Gap of a deformed AKLT model on a decorated cubic lattice

Put a spin 3 on each vertex of degree 6 of the cubic lattice (the hubs), and 3 spins 1 along each edge. Ω is the valence-bond state with one spin-½ singlet on each bond, and with its amplitudes multiplied by √2 for each spin 1 in the state Sᶻ = 0. H sums, over neighbouring pairs, the projector on their states that never occur in Ω, which is its unique ground state. Bound the gap Δ on all large tori.

All bounds and ranges are rounded outwards (lower limits down, upper ones up). The percentage width comes from the printed bounds.

A star is a hub with ℓ sites on each leg. Its zero-energy states are labelled by a free spin ½ at the end of each leg. Their Gram matrix is the hub's symmetrizer, with each site multiplying its leg's σᶻ by 0 and σˣ, σʸ by −1/2. Normalized to mean 1, it has the eigenvalues
ℓ = 1: 83/140 (×5), 7/10 (×18), 113/140 (×9), 11/6 (×2), 38/15 (×2), 393/140 (×1), and others in between
ℓ = 2: 1579/1792 (×5), 147/160 (×18), 8569/8960 (×9), 29/24 (×2), 323/240 (×2), 1.394 (×1), and others in between

Neighbouring stars share 2ℓ − 3 sites. Let δ be the cosine of the least nonzero angle between their zero-energy spaces, which such Gram matrices determine. The projectors P on the stars' excited states obey {P,P′} ≥ −δ(P + P′), and other pairs commute. So ΣP has a gap of at least 1 − 6δ:
ℓ | shared sites b | (1/2)ᵇ, for comparison | δ ≤ | 1 − 6δ ≥ | seconds, including any work on the star's gap below
2 | 1 | 0.500 | 0.515 | −2.09 | 19
3 | 3 | 0.125 | 0.126 | 0.244 | 23

The star with ℓ = 1 can be diagonalized. Its lowest sectors:
Sᶻ | states | zero modes | next level ≥
0 | 673 | 20 | 0.0161
1 | 644 | 15 | 0.0189
2 | 560 | 6 | 0.0313
3 | 435 | 1 | 0.08
4 | 294 | 0 | 0.2394
5 | 168 | 0 | 0.7708
Longer legs are glued on one at a time, each sharing one site with the star. Parts with gaps e and e′, whose zero-energy spaces meet at cosine d, have a joint gap of at least [e + e′ − √((e − e′)² + 4ee′d²)]/2. A star's terms add up to at least eP, and no bond lies in more than two stars, so H ≥ (e/2)ΣP.
For ℓ = 3, a leg has e′ ≥ 0.4999. The steps have d ≤ 0.569, 0.56, 0.55, 0.536, 0.522, 0.511 and leave e ≥ 0.0107, 0.00729, 0.00506, 0.00359, 0.0026, 0.00191. So Δ ≥ 0.00191 × 0.244/2 ≥ 0.000233.

Upper bound. Act on Ω with Σ(−1)ⁱuᵢOᵢ over the spins 1 of one edge, which by symmetry gives a state orthogonal to it. On that edge and its two hubs, Ω is an unknown mixture within 36 zero-energy states, so the trial energy lies between the extreme eigenvalues of a problem of that size:
O | u | trial energy
Sᶻ | 1, 1, 1 | 0.663 to 0.921
Sᶻ | 1, −1, 1 | 0.213 to 0.884
S⁺ | 1, 1, 1 | 0.254 to 0.455
S⁺ | 5, 4, 5 | 0.255 to 0.446

So the model is gapped, with 0.000233 ≤ Δ ≤ 0.446, a width of 99.9% of the upper bound.